An off-centre donor in a parabolic dot

The confinement has ω_x = 1, ω_y = 1 and ω_z = 4. In effective atomic units and without spin, H = ½p² + ½(x − 1)² + ½y² + 8z² − 1/r. Enclose E, the lowest level with odd parity under y → −y and odd parity under z → −z, in the 3D continuum.

Bounds, including intermediate ones, are rounded outwards (lower ones down, upper ones up). Gaps and percentages come from the printed numbers.

Expanded, H = H₀ − 1/r with H₀ = ½p² + ½ρ² + 8z² − x + 0.5, where ρ² = x² + y². Its normal modes have Ω = 1 along x; Ω = 1 along y, with one quantum of 1 for the odd parity; Ω = 4 along z, with one quantum of 4 for the odd parity. So its spectrum in the sector starts at E₀ = 8.

Dropping the harmonic terms leaves the Coulomb level n = 3, so E ≥ −1/18. Giving 0.055p² to the attraction puts its level n = 3 at −(1/18)/0.11. Then H₀ − 0.055p² starts at 8·√0.89 ≥ 7.5471. Together, E ≥ 7.0420. From above, the trial function r² e^(−λr) with nℓ, abs(m) = 3d, 1 has ⟨H⟩ = 0.5λ² − (1/3)λ + 0.5 + 52/λ², and λ = 3.3 gives E ≤ 9.6201.

To prove E ≥ ε, show that H − ε has no negative eigenvalue. For a share t of the kinetic energy, write H − ε = [t(p² + λ²)/2 − 1/r] + W. The bracket is diagonal in the Sturmians, which are Coulomb functions with the common exponent λ and ⟨1/r⟩ = 1. Its entries are tλn − 1, with n = radial nodes + ℓ + 1, so only the first few are negative. If W ≥ 0, then W ≥ WP(PWP)⁻¹PW for any projector P (Aronszajn), and with P on a few Sturmians that leaves a finite matrix. For one function φ, with w = ⟨s, Wφ⟩ on each Sturmian s, the determinant changes sign, so that one negative eigenvalue is lifted, if ⟨φ, Wφ⟩ + Σw²/(tλn − 1) < 0. Sturmians left out of a table have w = 0.

Take t = 0.082, λ = 3.5 and ε = 7.16. Then H₀ − 0.041p² starts at 8·√0.918 ≥ 7.6649. That is at least ε + tλ²/2 = 7.66225, so W ≥ 0. For the single Sturmian φ with nℓ, abs(m) = 3d, 1,
  Wφ = [9.639/r − 12.785 + ½ρ² + 8z² − x]φ.
The table has each operator's element between s and φ at λ = 1. By scaling, w is their sum with the weights −12.785/3.5 ≈ −3.65286, 0.5/3.5³ ≈ 0.0116618, 8/3.5³ ≈ 0.186589 and −1/3.5² ≈ −0.0816327, plus 9.639 for s = φ.
s (nℓ, abs(m)) | overlap | ρ² | z² | x | w | tλn − 1 | w²/(tλn − 1)
3d, 1 | 3 | 24 | 18 | 0 | 2.319 | −0.139 | −38.69
4d, 1 | −√6/2 | −12√6 | −9√6 | 0 | 0.01761 | 0.148 | 0.0021
4f, 2 | 0 | 0 | 0 | −2√6 | 0.3999 | 0.148 | 1.081
5d, 1 | 0 | 24√21/7 | 18√21/7 | 0 | 2.382 | 0.435 | 13.04
5f, 2 | 0 | 0 | 0 | √3 | −0.1414 | 0.435 | 0.04596
5g, 1 | 0 | −30√14/7 | 30√14/7 | 0 | 2.805 | 0.435 | 18.09
6d, 1 | 0 | −6√14/7 | −9√14/14 | 0 | −0.4862 | 0.722 | 0.3274
6g, 1 | 0 | 6√35/7 | −6√35/7 | 0 | −0.8870 | 0.722 | 1.090
The last column and ⟨φ, Wφ⟩ = 2.319 add up to −2.7 < 0. That lifts the bracket's only negative entry, so E ≥ 7.16.

Now P takes all Sturmians with n ≤ N. The upper bound is Rayleigh–Ritz's in the same shells, with its own λ, and both are checked in interval arithmetic.
N | functions | λ | t | lower | upper | gap/binding | seconds, given λ
3 | 1 | 3.5 | 0.082 | 7.16 | 9.8 | 4.0 | 0.02
4 | 3 | 5 | 0.049 | 7.18 | 9.2 | 3.0 | 0.01
5 | 7 | 4 | 0.062 | 7.252 | 8.14 | 1.3 | 0.02
7 | 22 | 4 | 0.059 | 7.288 | 7.64 | 0.53 | 0.02
9 | 50 | 5 | 0.041 | 7.321 | 7.45 | 0.19 | 0.03
12 | 125 | 5 | 0.0403 | 7.3308 | 7.354 | 0.035 | 0.1
16 | 308 | 6 | 0.03018 | 7.33478 | 7.3362 | 0.0021 | 1
19 | 525 | 6 | 0.03018 | 7.33510 | 7.33523 | 2.0e-4 | 4
The binding energy obeys 0.66477 ≤ E₀ − E ≤ 0.66490, and relative gaps use its lower end. The earlier lower bounds fall short of the best upper one by 1110% (free atom), 44% (shared kinetic energy) and 26% (one-function projection).

Keeping only the lowest angular momenta, at N = 16 and the same λ, with t searched afresh:
max ℓ | its weight in ψ at N = 19 (uncertified) | lower | upper
2 | 0.4657 | 7.07 | 9.1
3 | 0.1508 | 7.16 | 9.0
4 | 0.2073 | 7.270 | 7.97
5 | 0.0708 | 7.272 | 7.87
6 | 0.0593 | 7.311 | 7.59

The best Ritz function's moments (uncertified), with the first trial's in brackets, are ⟨1/r⟩ ≈ 0.700 (1.10), ⟨x²⟩ ≈ 1.11 (0.184), ⟨y²⟩ ≈ 1.34 (0.551), ⟨z²⟩ ≈ 0.371 (0.551) and ⟨x⟩ ≈ 0.799 (0).

Other levels, bounded the same way:
sector | level | lower | upper | level − E ≥ | ≤
even in y, even in z | 1 | 1.71514 | 1.71517 | −5.62009 | −5.61993
even in y, odd in z | 1 | 6.07528 | 6.07569 | −1.25995 | −1.25941
odd in y, even in z | 1 | 3.26629 | 3.26648 | −4.06894 | −4.06862

Varying the offset, which leaves E₀ the same:
offset | binding at least | at most
0.1 | 0.77771 | 0.77787
0.6 | 0.73440 | 0.73479
1 | 0.66477 | 0.66490
1.3 | 0.5986 | 0.6022